Bose–Hubbard model on the edge-centred diamond lattice at filling 1/2

Each site of the infinite edge-centred diamond lattice (a B site divides each bond of a diamond lattice of A sites) holds any number of bosons, n = b†b. An A site (1/3 of all) has 4 neighbours, and a B site has 2 neighbours.
H = −Σ_⟨ij⟩ K_ij + Σ u_i, with K_ij = b_i†b_j + h.c. and u = n(n − 1).
Bound e, the lowest energy per site at mean density ⟨n⟩ = 1/2.

Bounds and percentage ranges are rounded outwards (lower ends down, upper ends up). Gaps and other percentages come from the printed numbers.

Anderson's bound writes H as a sum of overlapping cluster Hamiltonians h, each at least its lowest level. A chemical potential handles the density: replacing u by v = u + 2n shifts e by 1. Each h conserves N = Σ n, so small N can be diagonalized (levels at or near the minimum are rounded down, to certified floors). For the tail of large N, h is bounded by a sum of one-site floors, since ±K_ij ≤ n_i + n_j.
A bond, from A to B, has h = −K₁₂ + ¼v₁ + ½v₂. On |0, 2⟩, |1, 1⟩, |2, 0⟩ it is [3, −√2, 0; −√2, 3/2, −√2; 0, −√2, 3/2]. For N = 0…3 the lowest levels are 0, −0.2808, −0.254, 0.09. For whole n the floor is 0.25n² − 0.75n ≥ 0.6n − 1.8 on A and 0.5n² − 0.5n ≥ 0.6n − 0.6 on B, so h ≥ 0.6N − 2.4, which is at least 0 from N = 4 on. So e ≥ −1 + 4/3 × (−0.2808) ≥ −1.375.

For the star of bonds around an A site, let h be u + 2.02n at the centre, plus the mean of 2u + 4.04n − 4K over its 4 neighbours. For N = 0…7 the lowest levels are 0, −0.548, −0.796, −0.797, −0.571, −0.125, 0.543, 1.432. For whole n the floor is n² − 2.98n ≥ 0.9n − 3.76 on the centre and 0.5n² − 0.49n ≥ 0.9n − 0.89 on each of 4 tips, so h ≥ 0.9N − 7.32, which is at least −0.12 from N = 8 on. The stars add up to H with u replaced by u + 2.02n, so e ≥ −1.01 + 1/3 × (−0.797) ≥ −1.276.

Trial states bound e from above. The best Gutzwiller product of one-site states that was found has probabilities P(0), P(1), … ≈ 0.451, 0.425, 0.111, 0.012, 0.001, <0.001, … with |⟨b⟩| = 0.81 on A, and 0.638, 0.319, 0.041, 0.002, <0.001, … with |⟨b⟩| = 0.63 on B. From its unrounded amplitudes, on-site energy 0.164 and hopping −1.366 give e ≤ −1.202. Products of clusters of 2 and 1 sites, holding 1/4 of the bonds, give −1.205. Those of 4 sites, holding 9/16 of the bonds, give −1.211.

In the table, a cluster's bonds first have equal weights within a class, each with its share of its ends. Then each u, n and bond gets its own weight. The chemical potential is optimized for every entry. Sectors up to the listed N (lower for a row's smaller clusters) are certified one by one, on symmetric states, which hold the lowest level by Perron–Frobenius. A double star is a bond and every bond that touches it. An asterisk means that the tail's floor is reached, so a higher N could do better. Gaps from the reweighted bounds to −1.211 are relative to T = 1.36, the size of the hopping energy in the cluster product.
clusters | sites | N ≤ | states in the largest sector | e ≥ (equal) | e ≥ (reweighted) | gap | seconds
bonds | 2 | 24 | 25 | −1.372 | −1.372 | 12% | 0.1
stars | 5, 3 | 10 | 94 | −1.290 | −1.276 | 4.8% | 0.2
double stars | 6 | 15 | 3771 | −1.270 | −1.266* | 4.0% | 1

For the double stars, leaving the weights of n, of u or of the bonds unoptimized gives −1.267, −1.269 or −1.268. With all weights free, also making equivalent sites agree on every P(n) up to n = 4 adds nothing visible. Thus −1.266 ≤ e ≤ −1.211, and the Gutzwiller bound is too high by 0.66% to 4.8% of T.

With the hopping scaled by s, using reweighted double stars:
s | e ≥ | Gutzwiller e ≤ | its largest |⟨b⟩|
1/4 | −0.264 | −0.228 | 0.70
1/2 | −0.585 (limited by the tail) | −0.534 | 0.77
3/4 | −0.922 (limited by the tail) | −0.863 | 0.80
5/4 | −1.613 (limited by the tail) | −1.545 | 0.82
3/2 | −1.962 (limited by the tail) | −1.891 | 0.83
2 | −2.663 (limited by the tail) | −2.588 | 0.84
As e is concave in s, the true hopping energy at s = 1 is at least (−2.663 + 1.211)/1 = −1.452 and at most (−1.211 + 0.264)/0.75 < −1.262.